Weighted cluster bounds for the t–Jz model on a chain with four-rings and four sites per cell at n = 3/4

Spin-½ electrons move on an infinite one-dimensional lattice with sites A, B, C and D in each cell, and the operators c are projected so that no site is doubly occupied. Each cell's bonds, with the far end's cell offset in brackets, are of four types:
  α: A–D, C–D
  β: B–D
  γ: A–B(1), B–C(1)
  δ: B–B(1)
Coordination numbers are 2 for A and C, 5 for B, and 3 for D.

  H = Σ_bonds [−t T_ij + Jz(Sᶻ_i Sᶻ_j − (1/4) n_i n_j)],

with T_ij = Σ_σ (c†_iσ c_jσ + h.c.), n_i = n_i↑ + n_i↓ and S_i the spin at i. Here t = 1 and Jz = 0.4. There are n = 3/4 electrons per site, or 3 per cell, with any magnetization, and e is the ground-state energy per site. How well do clusters of 2 to 10 sites bound e from below?

Bounds are rounded outwards (lower ones down, upper ones up), and levels are rounded down unless marked “about”. Unless stated otherwise, gaps and percentages come from the printed numbers.

Single bonds. Sharing each site's terms equally among its bonds writes H − μ Σ n_i, with μ = 2.5, as a sum of two-site operators h.
  α, 2 per cell (1 = A, 2 = D): h = −T_12 + 0.4 Sᶻ_1 Sᶻ_2 − 0.1 n_1 n_2 − 1.25 n_1 − (5/6) n_2. With N = 0 to 2 electrons the lowest levels are 0, −25/24 − (1/24)√601 ≥ −2.0632 and −137/60.
  β, 1 per cell (1 = B, 2 = D): h = −T_12 + 0.4 Sᶻ_1 Sᶻ_2 − 0.1 n_1 n_2 − 0.5 n_1 − (5/6) n_2. The levels are 0, −2/3 − (1/6)√37 ≥ −1.6805 and −23/15.
  γ, 2 per cell (1 = A, 2 = B): h = −T_12 + 0.4 Sᶻ_1 Sᶻ_2 − 0.1 n_1 n_2 − 1.25 n_1 − 0.5 n_2. The levels are 0, −0.875 − 0.125√73 ≥ −1.9431 and −1.95.
  δ, 1 per cell (1 = B, 2 = B): h = −T_12 + 0.4 Sᶻ_1 Sᶻ_2 − 0.1 n_1 n_2 − 0.5(n_1 + n_2). The levels are 0, −1.5 and −1.2.
A cell has ⟨Σ n_i⟩ = 3, so e ≥ [2 × (−2.2834) − 1.6805 + 2 × (−1.95) − 1.5 + 2.5 × 3]/4 ≥ −1.0369.

Upper bounds come from trial states. Uncorrelated sites, filled at random, have energy −27/320. A Fermi sea with one fixed spin direction on each site (a net spin of 0.38 per site) gives e ≤ −0.6289. Matrix-product states of bond dimension 16, 40 and 100 give e ≤ −0.6712, −0.6769 and −0.6778, the last with Sᶻ = 1/2 per cell. A gap is the distance from a lower bound to −0.6778, relative to the energy −27/320 + 0.6778 ≈ 0.5934 gained over the uncorrelated sites.

Anderson's clusters. Averaging a ground state over the lattice's symmetries keeps its energy and gives equivalent terms equal means. The equivalent sites are A ~ C. So if a cluster operator h has the same total coefficient, for each type of term, as one cell of H − μ Σ n_i, then 4e − 3μ = ⟨h⟩, which is at least the lowest level λ of h over all sectors of particle number and Sᶻ. Each bound has its own best μ, and a cluster's means refer to a mixture of the lowest states of h with the right density. Several clusters (I, II, …) may share h, and then their λ add. In equal sharing, each of them counts once for every symmetric copy that it has per cell. The table gives the lower bound on e when each total is shared equally, and when the shares are optimized. Sites are named by position, so B1 is site B of cell 1.
row | sites | shape | bonds | largest sector | equal weights | optimized | gap | seconds
(a) | A0 B0 D0; A0 B0 B1 | path; path | 1α 1β; 1γ 1δ | 6 | −0.9835 | −0.9625 | 48% | 0.1
(b) | A0 D0 B1; B0 D0 B1 | path; path | 1α 1γ; 1β 1δ | 6 | −0.9672 | −0.9549 | 47% | 0.1
(c) | A0 B0 D0 B1 | 4-ring | 1α 1β 1γ 1δ | 12 | −0.8622 | −0.8570 | 30% | 0.1
(d) | A0 B0 D0 B1 C1 | 4-ring, one dangling site | 1α 1β 2γ 1δ | 30 | −0.8512 | −0.8182 | 24% | 0.2
(e) | A0 B0 C0 D0 B1 | 4-ring, one dangling site | 2α 1β 1γ 1δ | 30 | −0.8650 | −0.8213 | 24% | 0.2
(f) | A0 B0 D0 B1 C1 D1 | two 4-rings | 2α 2β 2γ 1δ | 90 | −0.7821 | −0.7821 | 18% | 0.1
(g) | B0 A1 B1 C1 D1 B2 | two 4-rings | 2α 1β 2γ 2δ | 90 | −0.7806 | −0.7805 | 17% | 0.2
(h) | A0 B0 C0 D0 B1 C1 D1 | two 4-rings, one dangling site | 3α 2β 2γ 1δ | 210 | −0.7930 | −0.7708 | 16% | 1
(i) | A0 B0 A1 B1 C1 D1 B2 | two 4-rings, one dangling site | 2α 1β 3γ 2δ | 210 | −0.7807 | −0.7596 | 14% | 0.8
(j) | A0 B0 D0 A1 B1 C1 D1 B2 | three 4-rings | 3α 2β 3γ 2δ | 560 | −0.7681 | −0.7460 | 11% | 3
(k) | A0 B0 A1 B1 C1 D1 B2 C2 | two 4-rings, two dangling sites | 2α 1β 4γ 2δ | 560 | −0.7841 | −0.7338 | 9.4% | 2
(l) | A0 B0 D0 A1 B1 C1 D1 B2 C2 | three 4-rings, one dangling site | 3α 2β 4γ 2δ | 1680 | −0.7597 | −0.7207 | 7.2% | 13
(m) | A0 B0 D0 A1 B1 C1 D1 B2 C2 D2 | four 4-rings | 4α 3β 4γ 2δ | 4200 | −0.7355 | −0.7128 | 5.9% | 18
With equal weights (e), (h), (i) and (k) each lose to some smaller cluster. Optimized, (k) with 8 sites beats every equal-weight row. At equal size, optimized (k) beats (j) despite having fewer bonds.

Number the sites as listed, from 1. Row (a) has bonds α 13, β 23 in I and γ 13, δ 23 in II. Its optimized weights, at μ = 2.27, round to
  h on I = −2 T_13 − T_23 + 0.8 Sᶻ_1 Sᶻ_3 + 0.4 Sᶻ_2 Sᶻ_3 − 0.2 n_1 n_3 − 0.1 n_2 n_3 − 2.11 n_1 − 0.58 n_2 − 2.27 n_3.
  h on II = −2 T_13 − T_23 + 0.8 Sᶻ_1 Sᶻ_3 + 0.4 Sᶻ_2 Sᶻ_3 − 0.2 n_1 n_3 − 0.1 n_2 n_3 − 2.43 n_1 − 0.42 n_2 − 1.27 n_3.
With 0, 1, 2, … electrons the lowest levels are about 0.00, −4.33, −5.562, −5.560 on I; 0.00, −4.04, −5.098, −4.72 on II. The proved minima give e ≥ [−5.5618 − 5.0984 + 2.27 × 3]/4 ≥ −0.9626. A separate certificate, not shown, has less rounded coefficients, and its own minima over all particle numbers give −0.9625.

Row (d) has bonds α 13, β 23, γ 14 25, δ 24. Its optimized weights, at μ = 1.25, round to
  h = −2 T_13 − T_23 − 1.16 T_14 − 0.84 T_25 − T_24 + 0.8 Sᶻ_1 Sᶻ_3 + 0.4 Sᶻ_2 Sᶻ_3 + 0.6 Sᶻ_1 Sᶻ_4 + 0.2 Sᶻ_2 Sᶻ_5 + 0.4 Sᶻ_2 Sᶻ_4 − 0.2 n_1 n_3 − 0.1 n_2 n_3 + 0.51 n_1 n_4 − 0.71 n_2 n_5 − 0.1 n_2 n_4 − 2.8 n_1 + 0.3 n_5 − 0.2 n_2 − 1.05 n_4 − 1.25 n_3.
The levels are about 0.00, −4.60, −6.69, −7.020, −7.024, −6.20. The proved minimum gives e ≥ [−7.0241 + 1.25 × 3]/4 ≥ −0.8186. A separate certificate with less rounded coefficients gives −0.8182.

Row (g) has bonds α 25 45, β 35, γ 14 26, δ 13 36. Its optimized weights, at μ = 1.5, round to
  h = −2(T_25 + T_45)/2 − T_35 − 2(T_14 + T_26)/2 − (T_13 + T_36)/2 + 0.8(Sᶻ_2 Sᶻ_5 + Sᶻ_4 Sᶻ_5)/2 + 0.4 Sᶻ_3 Sᶻ_5 + 0.8(Sᶻ_1 Sᶻ_4 + Sᶻ_2 Sᶻ_6)/2 + 0.4(Sᶻ_1 Sᶻ_3 + Sᶻ_3 Sᶻ_6)/2 − 0.2(n_2 n_5 + n_4 n_5)/2 − 0.1 n_3 n_5 − 0.2(n_1 n_4 + n_2 n_6)/2 − 0.1(n_1 n_3 + n_3 n_6)/2 − 3(n_2 + n_4)/2 − 0.96(n_1 + n_6)/2 − 0.54 n_3 − 1.5 n_5.
The levels are about 0.00, −3.38, −5.75, −7.16, −7.621, −7.622, −7.20. The proved minimum gives e ≥ [−7.6223 + 1.5 × 3]/4 ≥ −0.7806. A separate certificate with less rounded coefficients gives −0.7805.

Row (k) has bonds α 36 56, β 46, γ 14 25 37 48, δ 24 47. In its certificate, at μ = 1.11, h is the sum over rows of the coefficient times the average of the operators.
operators | equal share | mean at equal shares (uncertified) | optimized coefficient, rounded
T_ij on γ bonds, total −2:
  T_14, T_48 | 1/2 | 0.37 | −0.83
  T_25, T_37 | 1/2 | 0.42 | −1.17
Sᶻ_i Sᶻ_j on γ bonds, total 0.8:
  Sᶻ_1 Sᶻ_4, Sᶻ_4 Sᶻ_8 | 1/2 | −0.02 | 1
  Sᶻ_2 Sᶻ_5, Sᶻ_3 Sᶻ_7 | 1/2 | −0.12 | −0.2
n_i n_j on γ bonds, total −0.2:
  n_1 n_4, n_4 n_8 | 1/2 | 0.48 | 0.38
  n_2 n_5, n_3 n_7 | 1/2 | 0.49 | −0.58
n_i on A and C, total −2.22:
  n_1, n_8 | 1/2 | 0.92 | −0.46
  n_3, n_5 | 1/2 | 0.71 | −1.76
n_i on B, total −1.11:
  n_2, n_7 | 2/3 | 0.75 | −0.03
  n_4 | 1/3 | 0.56 | −1.08
The terms that leave no choice add −2(T_36 + T_56)/2 − T_46 − (T_24 + T_47)/2 + 0.8(Sᶻ_3 Sᶻ_6 + Sᶻ_5 Sᶻ_6)/2 − 0.2(n_3 n_6 + n_5 n_6)/2 + 0.4 Sᶻ_4 Sᶻ_6 − 0.1 n_4 n_6 + 0.4(Sᶻ_2 Sᶻ_4 + Sᶻ_4 Sᶻ_7)/2 − 0.1(n_2 n_4 + n_4 n_7)/2 − 1.11 n_6.
The levels are about 0.00, −2.93, −4.74, −5.71, −6.11, −6.265, −6.265, −6.17, −5.64. The proved minimum gives e ≥ [−6.2651 + 1.11 × 3]/4 ≥ −0.7338. Equal weights let ⟨n_1⟩ exceed ⟨n_3⟩ by 0.21, and the optimum brings both to about 0.80.

Reweighting (k) gains 0.0503, or 47% of its gap at equal weights. By the unrounded bounds of separate runs, reweighting only n_i gives 76% of that gain, only Sᶻ_i Sᶻ_j gives 19%, only T_ij gives 1% and only n_i n_j gives under 1%. Reweighting all but n_i gives 32%, all but Sᶻ_i Sᶻ_j gives 77%, all but T_ij gives 99% and all but n_i n_j gives over 99%.

The gap 0.0560 of (k) splits among the terms of H by the difference of their uncertified means:
term | coefficient per site | mean in the bound | in the best trial state | part of the gap
T_ij on α bonds | −0.5 | 0.416 | 0.360 | 0.028
T_ij on β bonds | −0.25 | 0.406 | 0.484 | −0.020
T_ij on γ bonds | −0.5 | 0.427 | 0.374 | 0.027
T_ij on δ bonds | −0.25 | 0.406 | 0.326 | 0.020
Sᶻ_i Sᶻ_j on α bonds | 0.2 | −0.107 | −0.094 | 0.003
n_i n_j on α bonds | −0.05 | 0.536 | 0.554 | −0.001
Sᶻ_i Sᶻ_j on β bonds | 0.1 | −0.012 | −0.059 | −0.005
n_i n_j on β bonds | −0.025 | 0.445 | 0.406 | 0.001
Sᶻ_i Sᶻ_j on γ bonds | 0.2 | −0.052 | −0.058 | −0.001
n_i n_j on γ bonds | −0.05 | 0.4991 | 0.4986 | 0.00003
Sᶻ_i Sᶻ_j on δ bonds | 0.1 | −0.030 | 0.001 | 0.003
n_i n_j on δ bonds | −0.025 | 0.419 | 0.395 | 0.001

Result: −0.7128 ≤ e ≤ −0.6778, a gap of 5.9%. The lower bound comes from row (m), by a separate certificate that is not shown. The best mean-field energy found, −0.6289, is too high by 0.0489 to 0.0839.